Beyond T2 with three-electron density matrices: HAlSe with Al–Se at 3.1 Å, (8e, 8o)

The model geometry is linear, with these bond lengths in Å: Al–Se 2.12; Al–H 1.57. From there Al–Se is set to 3.1 Å, the pieces moving rigidly. H is the Coulomb Hamiltonian of 8 electrons in the 8 natural orbitals of a ¹A₁ CASSCF/cc-pVDZ solution, with 20 inner orbitals (11 a₁, 1 a₂, 4 b₁, 4 b₂) kept full. This finite model is defined by its integrals in double precision, and its lower bounds say nothing about the continuum.

Orbitals (C2v labels; main atomic weights):
1 (a₁): σ(Al–H); H 1s 50%, Al 3s 35%
2 (b₁), 3 (b₂): Se 4pπ
4 (a₁): σ(Al–Se); Se 4p 41%, Al 3s 28%, Al 3p 25%
5 (a₁): σ*(Al–Se); Se 4p 56%, Al 3s 28%
6 (b₁), 7 (b₂): Al 3pπ
8 (a₁): σ*(Al–H); Al 3p 48%, H 1s 37%

The determinant Φ with occupations |22220000⟩ lies at −2642.2018 hartree. E is H's lowest singlet eigenvalue, in millihartree (mEh) from there, and −E will be called the correlation energy. How much of the gap that the two-electron conditions leave do the four three-electron conditions close, and which of them matter?

Energy bounds are rounded outwards (lower ones down, upper ones up). The gaps and percentages that follow come from the printed numbers, except the last sentence's shares, which are rounded to add up to 100%.

⟨H⟩ is linear in the one- and two-electron density matrices (the moments), so its minimum under conditions that every state obeys is a lower bound, here certified in interval arithmetic. The minimizing moments are called the optimum. With annihilators a, occupations n = a†a and their total N, ⟨B†B⟩ ≥ 0 for any linear combination B of monomials aa (D), a†a† (Q) or a†a (G). For aaa (T1) or a†aa (T2), the three-electron terms cancel in ⟨B†B + BB†⟩ ≥ 0. The moments are spin-invariant, and obey the sum rules ⟨X(N − 8)⟩ = ⟨XS_z⟩ = 0 for X = 1 or a†a.

Full CI (492 ¹A₁ functions) gives a state Ψ with the leading weights |22220000⟩ 0.835, |21211100⟩ 0.030, |22111010⟩ 0.030, |22202000⟩ 0.028, |21120110⟩ 0.012, |20220200⟩ 0.0057. Ψ proves E ≤ −95.7700 and is numerically exact, so a lower bound's gap to that is its own slack. With two-electron moments alone:
conditions | E ≥ | gap | gap over −E | seconds
DQG | −110.94 | 15.17 | 16% | 0.3
DQG+T1 | −104.59 | 8.82 | 9.2% | 0.6
DQG+T1+T2 | −97.581 | 1.811 | 1.9% | 3.0

T1 and T2 each ask only that a sum of two squares be positive. With three-electron moments as further unknowns, each square can be held positive alone: ⟨B†B⟩ ≥ 0 for B of type aaa (D3) and a†a†a† (Q3), which add up to T1, and a†aa (E3) and a†a†a (F3), which add up to T2. The sum rules, now also with X = a†a†aa, tie the 56 electron triples to the 28 pairs. The unknowns grow from 352 to 4,488, and the new conditions are matrices of these sizes, by spatial symmetry.
operators | a₁ | a₂ | b₁ | b₂
D3, Q3, spin 1/2 | 52 | 32 | 42 | 42
D3, Q3, spin 3/2 | 12 | 16 | 14 | 14
E3, F3, spin 1/2 | 160 | 96 | 128 | 128
E3, F3, spin 3/2 | 64 | 48 | 56 | 56

Each line below adds some of them to DQG+T1+T2. An eigenvalue is the least value of a condition's mean square over B with coefficients of norm 1, and the last column has those below −10⁻⁵ of the conditions left out, at the optimum found. That optimum is uncertified. Its three-electron moments do not enter ⟨H⟩ and need not be unique, so one violated inequality can sometimes be mended at no cost, even where the whole condition cannot.
added | E ≥ | gap over −E | share of the DQG+T1+T2 gap closed | seconds | eigenvalues
D3 and Q3 | −97.572 | 1.9% | 0.5% | 69 | E3 −0.017, F3 −0.021
E3 | −96.225 | 0.48% | 75% | 71 | D3 −0.00003, Q3 −0.0011, F3 −0.0031
F3 | −96.171 | 0.42% | 78% | 75 | D3 −0.0011, Q3 −0.00007, E3 −0.0018
E3 and F3 | −95.9179 | 0.15% | 92% | 77 | D3 −0.00002, Q3 −0.00004
all four | −95.9112 | 0.15% | 92% | 83 | –

With D3 and Q3, the optimum violates F3, for example on orbitals 3 [Se 4pπ], 4 [σ(Al–Se)], 5 [σ*(Al–Se)] and 6 [Al 3pπ]. Take B₁ = a†₃↓a†₅↑a₆↓, B₂ = a†₃↑a†₄↓a₆↓ and B₃ = a†₃↓a†₄↑a₆↓.
rounded mean of | Ψ | optimum
B₁†B₁ = (1−n₃↓)(1−n₅↑)n₆↓ = n₆↓ − n₃↓n₆↓ − n₅↑n₆↓ + n₃↓n₅↑n₆↓ | 0.0033 | 0.0045
B₂†B₂ = (1−n₃↑)(1−n₄↓)n₆↓ | 0.0023 | 0.0013
B₃†B₃ = (1−n₃↓)(1−n₄↑)n₆↓ | 0.0023 | 0.0008
B₁†B₂ = n₆↓a†₃↑a†₄↓a₅↑a₃↓ | −0.0005 | −0.0012
B₁†B₃ = −(1−n₃↓)n₆↓a†₄↑a₅↑ | 0.0009 | 0.0022
B₂†B₃ = n₆↓a†₃↓a†₄↑a₄↓a₃↑ | −0.0003 | 0.0004
For B = B₁ + B₂ − 2B₃, the last column gives ⟨B†B⟩ = 0.0045 + 0.0013 + 4×0.0008 − 2×0.0012 − 4×0.0022 − 4×0.0004 = −0.0038, against 0.0114 in Ψ. T2 lets this pass, because the optimum's ⟨BB†⟩ is about 4.4, which makes up for it. Imposing this 3×3 block alone gains next to nothing.

With E3, the optimum violates F3, for example on orbitals 1 [σ(Al–H)], 2, 3 [Se 4pπ] and 7 [Al 3pπ]. Take B₁ = a†₂↑a†₇↑a₇↓, B₂ = a†₂↑a†₃↑a₃↓ and B₃ = a†₁↑a†₂↑a₁↓.
rounded mean of | Ψ | optimum
B₁†B₁ = (1−n₂↑)(1−n₇↑)n₇↓ = n₇↓ − n₂↑n₇↓ − n₇↑n₇↓ + n₂↑n₇↑n₇↓ | 0.00626 | 0.00636
B₂†B₂ = (1−n₂↑)(1−n₃↑)n₃↓ | 0.00436 | 0.00405
B₃†B₃ = (1−n₁↑)n₁↓(1−n₂↑) | 0.00011 | 0.00009
B₁†B₂ = (1−n₂↑)a†₃↑a†₇↓a₇↑a₃↓ | −0.00500 | −0.00505
B₁†B₃ = −(1−n₂↑)a†₁↑a†₇↓a₇↑a₁↓ | 0.00000 | −0.00003
B₂†B₃ = −(1−n₂↑)a†₁↑a†₃↓a₃↑a₁↓ | 0.00001 | −0.00020
For B = 2B₁ + 3B₂ + 3B₃, the last column gives ⟨B†B⟩ = 4×0.00636 + 9×0.00405 + 9×0.00009 − 12×0.00505 − 12×0.00003 − 18×0.00020 = −0.00186, against 0.00545 in Ψ. T2 lets this pass, because the optimum's ⟨BB†⟩ is about 0.14, which makes up for it. Imposing this 3×3 block alone gains next to nothing.

With F3, the optimum violates E3, for example on orbitals 1 [σ(Al–H)], 4 [σ(Al–Se)], 5 [σ*(Al–Se)] and 8 [σ*(Al–H)]. Take B₁ = a†₈↓a₄↑a₁↑, B₂ = a†₅↓a₈↑a₄↑, B₃ = a†₈↓a₈↑a₄↑ and B₄ = a†₈↓a₈↑a₅↑.
rounded mean of | Ψ | optimum
B₁†B₁ = n₁↑n₄↑(1−n₈↓) = n₁↑n₄↑ − n₁↑n₄↑n₈↓ | 0.904450 | 0.903241
B₂†B₂ = n₄↑(1−n₅↓)n₈↑ | 0.005178 | 0.005305
B₃†B₃ = n₄↑n₈↑(1−n₈↓) | 0.002203 | 0.002181
B₄†B₄ = n₅↑n₈↑(1−n₈↓) | 0.000363 | 0.000282
B₁†B₂ = n₄↑a†₁↑a†₅↓a₈↓a₈↑ | −0.000997 | −0.000969
B₁†B₃ = −n₄↑(1−n₈↓)a†₁↑a₈↑ | −0.000117 | −0.000029
B₁†B₄ = (1−n₈↓)a†₁↑a†₄↑a₈↑a₅↑ | 0.014997 | 0.015527
B₂†B₃ = −n₄↑n₈↑a†₈↓a₅↓ | 0.003142 | 0.003180
B₂†B₄ = −n₈↑a†₄↑a†₈↓a₅↓a₅↑ | 0.000304 | 0.000342
B₃†B₄ = n₈↑(1−n₈↓)a†₄↑a₅↑ | 0.000139 | 0.000106
For B = B₁ + 12B₂ − 15B₃ − 46B₄, the last column gives ⟨B†B⟩ = 0.903241 + 144×0.005305 + 225×0.002181 + 2116×0.000282 − 24×0.000969 + 30×0.000029 − 92×0.015527 − 360×0.003180 − 1104×0.000342 + 1380×0.000106 = −0.072360, against 0.238807 in Ψ. T2 lets this pass, because the optimum's ⟨BB†⟩ is about 7.6, which makes up for it. Imposing this 4×4 block alone gains next to nothing.

The optima can be compared with Ψ. In this selection, n with no arrow counts both spins, and S is an orbital's spin.
rounded mean of | Ψ | all four | DQG+T1+T2 | DQG
n₁ | 1.971 | 1.971 | 1.969 | 1.960
n₂, n₃ | 1.918 | 1.917 | 1.910 | 1.893
n₄ | 1.837 | 1.836 | 1.830 | 1.814
n₅ | 0.170 | 0.171 | 0.179 | 0.212
n₆, n₇ | 0.083 | 0.083 | 0.090 | 0.100
n₈ | 0.021 | 0.022 | 0.022 | 0.029
a†₅↑a†₅↓a₄↓a₄↑ | −0.169 | −0.169 | −0.172 | −0.191
a†₆↑a†₆↓a₂↓a₂↑ | −0.077 | −0.077 | −0.080 | −0.098
a†₈↑a†₈↓a₁↓a₁↑ | −0.072 | −0.072 | −0.072 | −0.087
S₄·S₅ | −0.032 | −0.032 | −0.030 | −0.037
S₂·S₆ | −0.030 | −0.030 | −0.032 | −0.033

So −95.9112 ≤ E ≤ −95.7700. The three-electron conditions divide the gap by about 1.811/0.1412 = 13, for 28 times the run time. What is left is the sum of the certificate's squares in Ψ. In the one found, before rounding, E3 holds 50%, F3 holds 46%, Q3 holds 3% and the others 1%.